A strict-correlation bound on the ground state of three electrons hopping on 9 sites in a row

A finite lattice model has three spin-polarized electrons, at most one per site. The sites are at A 0, B 1, C 2, D 3, E 4, F 5, G 6, H 7, J 8. The Coulomb pair energy 60/r is rounded to w = 60, 30, 20, 15, 12, 10, 9, 8 at distances r = 1, 2, 3, 4, 5, 6, 7, 8. A uniform field, adding 12 per unit of the first coordinate, gives the rounded site energies v = A 0, B 12, C 24, D 36, E 48, F 60, G 72, H 84, J 96. With n_i counting the particles on site i, the Hamiltonian is Ĥ = T + Σ v_i n_i + W, where W is the total repulsion and T hops with amplitude −t = −3 along the bonds AB, BC, CD, DE, EF, FG, GH, HJ. E₀ is its lowest eigenvalue.

Bounds are rounded outwards (lower ones down, upper ones up). Gaps come from the printed numbers.

The pair energies are
   B  C  D  E  F  G  H  J
A 60 30 20 15 12 10  9  8
B    60 30 20 15 12 10  9
C       60 30 20 15 12 10
D          60 30 20 15 12
E             60 30 20 15
F                60 30 20
G                   60 30
H                      60

Upper bounds. Without hopping, the best configuration (list of occupied sites) is ACF, with repulsion 30 + 12 + 20 = 62 and site energy 84, so E₀ ≤ 146. A trial vector from diagonalizing 84 states gives E₀ ≤ 141.138, with ⟨n⟩ = A 1.00, B 0.06, C 0.91, D 0.04, E 0.31, F 0.59, G 0.09, H 0.004, J 5×10⁻⁵. Gaps are relative to the 4.862 that hopping gains.

Lower bounds. For any potential u, Ĥ = (T + Σ (v_i + u_i) n_i) + (W − Σ u_i n_i). The first part describes free fermions, and is at least the sum of its lowest filled levels, which are rounded down here. The second is classical, and is at least its minimum over the 84 configurations.
1. Take u = 0. The filled levels sum to −0.729 + 11.978 + 23.999 = 35.248. The classical minimum is 38, at AEJ. So E₀ ≥ 73.248 (gap 1396%).
2. Take u = −v, which leaves bare hopping. The filled levels sum to −5.707 − 4.855 − 3.527 = −14.089. The classical minimum is 62 + 84 = 146, at ACF. So E₀ ≥ 131.911 (gap 190%).
3. Take the mean field of the trial occupations, Σ_{j≠i} w_ij ⟨n_j⟩, rounded and shifted: u = (6, 94, 20, 77, 46, 18, 32, 12, 0). The filled levels sum to 5.909 + 43.725 + 77.117 = 126.751. The classical minimum is 62 − 203 = −141, at BDG. So E₀ ≥ −14.249 (gap 3196%).
4. Maximize over u, which is Kohn–Sham theory with the strictly correlated functional, and round: u = (59, 71, 51, 47, 32, 19, 11, 4, 0). The filled levels sum to 58.622 + 73.052 + 75.401 = 207.075. The classical minimum is 110 − 177 = −67, at ABD (tied with ABE, ACE, ACF, ADG, BDG, BDH and BDJ). So E₀ ≥ 140.075 (gap 22%).

Before u is rounded, mixtures of the free ground states and of the classical minima share one density, A 0.99, B 0.09, C 0.83, D 0.13, E 0.34, F 0.53, G 0.09, H 0.01, J 0.0001 (uncertified; rounding makes them total 3.01). The determinant of the filled levels is itself a trial state, with energy at most 142.5. The gap of 1.063 has two sources: the trial vector lies 0.480 above step 4's sum of levels and 0.583 above its classical minimum. Eight of the vector's likeliest configurations are
configuration | repulsion W | Σu | W − Σu above its minimum | probability
ACF | 30 + 12 + 20 = 62 | 129 | 0 | 0.534
ACE | 30 + 15 + 30 = 75 | 142 | 0 | 0.281
ACG | 30 + 10 + 15 = 55 | 121 | 1 | 0.083
ADF | 20 + 12 + 30 = 62 | 125 | 4 | 0.026
ABF | 60 + 12 + 15 = 87 | 149 | 5 | 0.025
ABE | 60 + 15 + 20 = 95 | 162 | 0 | 0.025
ADG | 20 + 10 + 20 = 50 | 117 | 0 | 0.0075
ACD | 30 + 20 + 60 = 110 | 157 | 20 | 0.0035

Changing the hopping, with u optimized anew and each gap relative to that hopping's gain:
t | E₀ ≥, with u = 0 | E₀ ≥, best u | E₀ ≤ | gap
1 | 73.9 | 144.897 | 145.064 | 18%
3 | 73.2 | 140.075 | 141.138 | 22%
10 | 65.6 | 116.53 | 120.30 | 15%
30 | 8.0 | 34.86 | 42.69 | 7.6%
100 | −297.8 | −280.96 | −271.63 | 2.2%